Testing ten moments of two boson modes

The a are boson annihilation operators. Does any state have these means?
  (a) ⟨a₁a₂²⟩ = −0.2, ⟨a₁³a₂⟩ = 0.2, ⟨a₁†a₁⟩ = 0.25, ⟨a₂†a₂⟩ = 0.85, ⟨a₁²a₂²⟩ = −0.1, ⟨a₂†a₁²⟩ = 0.4, ⟨a₁†²a₁²⟩ = 0.2, ⟨a₂†a₁a₂⟩ = 0.2, ⟨a₁†a₂†a₁²⟩ = 0.1, ⟨a₁†a₂†a₁a₂⟩ = 0.25
  (b) ⟨a₁a₂²⟩ = 0.2, ⟨a₁³a₂⟩ = −0.5, ⟨a₁†a₁⟩ = 2.2, ⟨a₂†a₂⟩ = 0.85, ⟨a₁²a₂²⟩ = 0, ⟨a₂†a₁²⟩ = −0.4, ⟨a₁†²a₁²⟩ = 2.1, ⟨a₂†a₁a₂⟩ = 0.2, ⟨a₁†a₂†a₁²⟩ = 0.1, ⟨a₁†a₂†a₁a₂⟩ = 0.05
  (c) ⟨a₁a₂²⟩ = 0, ⟨a₁³a₂⟩ = −0.1, ⟨a₁†a₁⟩ = 1.1, ⟨a₂†a₂⟩ = 0.1, ⟨a₁²a₂²⟩ = −0.2, ⟨a₂†a₁²⟩ = −0.2, ⟨a₁†²a₁²⟩ = 0.8, ⟨a₂†a₁a₂⟩ = 0.05, ⟨a₁†a₂†a₁²⟩ = −0.2, ⟨a₁†a₂†a₁a₂⟩ = 0.05
  (d) ⟨a₁a₂²⟩ = 0.3, ⟨a₁³a₂⟩ = −0.1, ⟨a₁†a₁⟩ = 0.35, ⟨a₂†a₂⟩ = 1.5, ⟨a₁²a₂²⟩ = 0.4, ⟨a₂†a₁²⟩ = −0.7, ⟨a₁†²a₁²⟩ = 0.6, ⟨a₂†a₁a₂⟩ = −0.2, ⟨a₁†a₂†a₁²⟩ = 0, ⟨a₁†a₂†a₁a₂⟩ = 0.1

(a) For A = x₁·a₂ + x₂·a₁†a₂† + x₃·a₁² + x₄·a₁a₂ with real x, every state has ⟨A†A⟩ = xᵀMx ≥ 0. Here Mᵢⱼ is the real part of ⟨Oᵢ†Oⱼ⟩, for the operators O in A. The given means are real, so the adjoint of each operator has the same mean:
  M₁₁ = ⟨a₂†a₂⟩; M₁₂ = ⟨a₁a₂²⟩; M₁₃ = ⟨a₂†a₁²⟩; M₁₄ = ⟨a₂†a₁a₂⟩
  M₂₂ = 1 + ⟨a₁†a₁⟩ + ⟨a₂†a₂⟩ + ⟨a₁†a₂†a₁a₂⟩; M₂₃ = ⟨a₁³a₂⟩; M₂₄ = ⟨a₁²a₂²⟩
  M₃₃ = ⟨a₁†²a₁²⟩; M₃₄ = ⟨a₁†a₂†a₁²⟩
  M₄₄ = ⟨a₁†a₂†a₁a₂⟩
With the given numbers, M = [[0.85, −0.2, 0.4, 0.2], [−0.2, 2.35, 0.2, −0.1], [0.4, 0.2, 0.2, 0.1], [0.2, −0.1, 0.1, 0.25]]. No principal 2 × 2 minor is negative. Completing squares,
  20xᵀMx = (4x₁ + 2x₂ + 2x₃ + x₄)² + (x₁ − 12x₂)² + 4(−x₂ + x₄)² − 105x₂².

The squared forms are independent, so a negative coefficient makes xᵀMx negative for some x, and no state has these means. For example, A = 2a₂ − 5a₁² + a₁†a₂† demands 1 + ⟨a₁†a₁⟩ + 5⟨a₂†a₂⟩ + 4⟨a₁a₂²⟩ − 20⟨a₂†a₁²⟩ − 10⟨a₁³a₂⟩ + ⟨a₁†a₂†a₁a₂⟩ + 25⟨a₁†²a₁²⟩ ≥ 0, but 1 + 0.25 + 5·0.85 + 4·(−0.2) − 20·0.4 − 10·0.2 + 0.25 + 25·0.2 = −0.05.

(b) With the given numbers, M = [[0.85, 0.2, −0.4, 0.2], [0.2, 4.1, −0.5, 0], [−0.4, −0.5, 2.1, 0.1], [0.2, 0, 0.1, 0.05]]. Completing squares,
  20xᵀMx = (4x₁ + 2x₃ + x₄)² + (x₁ + 4x₂ − 16x₃)² + (6/11)(11x₂ + 9x₃)² − (2884/11)x₃².

No state has these means: A = 2a₂ − 6a₁a₂ + a₁² demands 4⟨a₂†a₂⟩ − 24⟨a₂†a₁a₂⟩ + 4⟨a₂†a₁²⟩ + 36⟨a₁†a₂†a₁a₂⟩ − 12⟨a₁†a₂†a₁²⟩ + ⟨a₁†²a₁²⟩ ≥ 0, but 4·0.85 − 24·0.2 + 4·(−0.4) + 36·0.05 − 12·0.1 + 2.1 = −0.3.

(c) With the given numbers, M = [[0.1, 0, −0.2, 0.05], [0, 2.25, −0.1, −0.2], [−0.2, −0.1, 0.8, −0.2], [0.05, −0.2, −0.2, 0.05]]. Completing squares,
  20xᵀMx = (1/2)(2x₁ − 4x₃ + x₄)² + (1/2)(−8x₂ − 4x₃ + x₄)² + (1/13)(13x₂ − 18x₃)² − (324/13)x₃².

No state has these means: A = 6a₁a₂ + a₁² + a₁†a₂† demands 1 + ⟨a₁†a₁⟩ + ⟨a₂†a₂⟩ + 12⟨a₁²a₂²⟩ + 2⟨a₁³a₂⟩ + 37⟨a₁†a₂†a₁a₂⟩ + 12⟨a₁†a₂†a₁²⟩ + ⟨a₁†²a₁²⟩ ≥ 0, but 1 + 1.1 + 0.1 + 12·(−0.2) + 2·(−0.1) + 37·0.05 + 12·(−0.2) + 0.8 = −0.15.

(d) With the given numbers, M = [[1.5, 0.3, −0.7, −0.2], [0.3, 2.95, −0.1, 0.4], [−0.7, −0.1, 0.6, 0], [−0.2, 0.4, 0, 0.1]]. Completing squares,
  20xᵀMx = 2(−2x₁ + 4x₂ + x₄)² + (1/3)(−7x₁ − x₂ + 6x₃)² + (1/51)(17x₁ + 59x₂)² − (707/17)x₂².

No state has these means: A = 2a₂ + 5a₁a₂ + 2a₁² − a₁†a₂† demands 1 + ⟨a₁†a₁⟩ + 5⟨a₂†a₂⟩ − 4⟨a₁a₂²⟩ + 20⟨a₂†a₁a₂⟩ + 8⟨a₂†a₁²⟩ − 10⟨a₁²a₂²⟩ − 4⟨a₁³a₂⟩ + 26⟨a₁†a₂†a₁a₂⟩ + 20⟨a₁†a₂†a₁²⟩ + 4⟨a₁†²a₁²⟩ ≥ 0, but 1 + 0.35 + 5·1.5 − 4·0.3 + 20·(−0.2) + 8·(−0.7) − 10·0.4 − 4·(−0.1) + 26·0.1 + 4·0.6 = −0.55.